How a Zeeman field on C7 polarizes the rest of cyclooctatetraene

Cyclooctatetraene, C₈H₈, is the planar ring CH–CH–CH–CH–CH–CH–CH–CH, numbered 1 to 8 in that order. The ring atoms lie on a circle in the yz plane, with z pointing from its centre to the middle of C1–C2 and numbers increasing from +z towards +y, and outside bonds are radial. Its bonds, and their symmetric copies, are C1–C2 = 1.35, C2–C3 = 1.47 and C–H = 1.09 Å. Ĥ is the Coulomb Hamiltonian of 8 π electrons (48 more are frozen) in 8 orbitals: π₁² π₂² π₃² π₄² of Hartree–Fock (RHF) in cc-pVDZ, and the 4 virtual π combinations closest to the STO-3G space. Its rounded integrals define a finite-basis problem, not the continuum one. Energies are in Eh, with totals counted from E(RHF) = −307.525 Eh. The Fock levels are π₁ −0.482, π₂ −0.401, π₃ −0.401, π₄ −0.262, π₅ 0.113, π₆ 0.325, π₇ 0.325 and π₈ 0.466. Percentages are uncertified weights of vectors in excitations i → a of the RHF determinant (only the largest are listed).

ψ is the lowest of 468 ¹Ag states (in D₂h), with energy E₀. Let O_b be the π spin S_z on atom b, in Löwdin-orthogonalized projections of the valence STO-3G functions. Adding −εO_a to Ĥ, where a is C7, changes ⟨O_b⟩ by εR_b to first order. Bound R_b, first when b is C2. Bounds are rounded outwards. Widths are taken from the printed bounds; other table entries, intermediate steps and diagnostics use unrounded values.

As an exception, the self-response's ratio to the uncoupled one comes from the printed numbers. Its range is rounded outwards.

R_b = 2⟨f|K⁻¹|g⟩, where K = Ĥ − E₀, and f and g are O_aψ and O_bψ, both triplets. An untimed diagonalization, then verified, supplies ψ and the gap in K ⪰ Δ for each symmetry in which f has a part:
symmetry | states | lowest state | Δ | f consists of | ‖f‖ | ‖g‖ | ⟨f, g⟩
³Ag | 576 | 34% π₁ π₄ → π₅² | 0.353 | 40% π₂ → π₆ and 40% π₃ → π₇ | 0.0662 | 0.0662 | −0.0044
³B₃g | 592 | 78% π₄ → π₅ | 0.107 | 40% π₂ → π₇ and 16% π₄ → π₅ | 0.284 | 0.284 | −0.0139
³B₁u | 592 | 52% π₂ → π₅ | 0.192 | 24% π₂ → π₅ and 23% π₄ → π₇ | 0.2776 | 0.069 | −0.0007
³B₂u | 592 | 52% π₃ → π₅ | 0.192 | 21% π₃ → π₅ and 21% π₄ → π₆ | 0.069 | 0.2776 | −0.0007

For any x and y, with residuals r = f − Kx and s = g − Ky, J = ⟨f, y⟩ + ⟨x, s⟩ is off by ⟨r|K⁻¹|s⟩. As ‖2K⁻¹ − 1/Δ‖ ≤ 1/Δ, R_b lies in 2J + (⟨r, s⟩ ± ‖r‖‖s‖)/Δ, summed over symmetries (Barnsley–Robinson). With x = y = 0 this is (−0.004385 ± 0.06622×0.06622)/0.353 + (−0.01391 ± 0.2840×0.2840)/0.107 + (−0.0007453 ± 0.2776×0.06897)/0.192 + (−0.0007453 ± 0.06897×0.2776)/0.192 ≈ [−1.12, 0.82]. Taking x = f/ω, with f's mean excitation energy ω = 0.469, 0.240, 0.250 and 0.440, and y likewise, gives −0.2717 + (−0.0002619 ± 0.01618×0.01618)/0.353 + (−0.02213 ± 0.1636×0.1636)/0.107 + (0.0007903 ± 0.1401×0.02689)/0.192 + (0.0007903 ± 0.02689×0.1401)/0.192 ≈ [−0.77, −0.18]. Later rows make J stationary in larger spaces: the span of O_cψ over all atoms c, or excitations of the determinant. Widths are relative to the uncertified R_b = −0.503.
x and y | dimension | ms | 2J | centre shift | ± | R_b | relative width | R_a
x = y = 0 | 0 | 12 | 0 | −0.15 | 0.965 | [−1.12, 0.82] | 386% | [0.00, 2.39]
x ∝ f, y ∝ g | 4 | 16 | −0.272 | −0.199 | 0.29 | [−0.77, −0.18] | 117% | [1.32, 2.05]
span of all O_cψ | 7 | 16 | −0.281 | −0.242 | 0.285 | [−0.81, −0.23] | 115% | [1.41, 2.00]
singles | 16 | 27 | −0.247 | −0.566 | 1.305 | [−2.12, 0.50] | 521% | [1.00, 4.25]
up to doubles | 172 | 23 | −0.26 | −0.578 | 1.279 | [−2.12, 0.45] | 511% | [1.05, 4.27]
up to triples | 748 | 27 | −0.478 | −0.15 | 0.272 | [−0.91, −0.35] | 111% | [1.60, 2.25]
up to quadruples | 1604 | 49 | −0.484 | −0.132 | 0.215 | [−0.84, −0.40] | 87% | [1.61, 2.16]
up to quintuples | 2180 | 70 | −0.5023 | −0.004 | 0.0074 | [−0.514, −0.498] | 3.2% | [1.660, 1.678]

Pooling the symmetries, with one gap and total norms, would make the doubles' interval 1.6 times as wide. The 7 vectors made from the correlated ψ give an interval 4.4 times narrower than the 172 excitations of the determinant.

For all atoms, beside the uncertified sum over uncoupled RHF orbitals:
b | bonds from C7 | ⟨f, g⟩ | uncoupled | x ∝ f, y ∝ g | span of all O_cψ | up to quintuples | first of all the trial spaces to fix the sign
C7 | 0 | 0.1668 | 0.381 | [1.32, 2.05] | [1.41, 2.00] | [1.660, 1.678] | x ∝ f, y ∝ g
C6 | 1 | −0.0168 | −0.013 | [−0.60, −0.01] | [−0.61, −0.03] | [−0.311, −0.295] | x ∝ f, y ∝ g
C8 | 1 | −0.1485 | −0.329 | [−1.96, −1.23] | [−1.91, −1.32] | [−1.586, −1.568] | x ∝ f, y ∝ g
C1, C5 | 2 | 0.0095 | 0.010 | [0.05, 0.64] | [0.09, 0.67] | [0.357, 0.373] | x ∝ f, y ∝ g
C2 | 3 | −0.0198 | −0.054 | [−0.77, −0.18] | [−0.81, −0.23] | [−0.514, −0.498] | x ∝ f, y ∝ g
C4 | 3 | −0.0040 | −0.007 | [−0.57, 0.15] | [−0.54, 0.05] | [−0.222, −0.204] | up to triples
C3 | 4 | 0.0032 | 0.003 | [−0.16, 0.56] | [−0.07, 0.53] | [0.190, 0.209] | up to triples

The signs provably alternate with the number of bonds. By the best bounds on R_a, the self-response is 4.35 to 4.41 times the uncoupled one.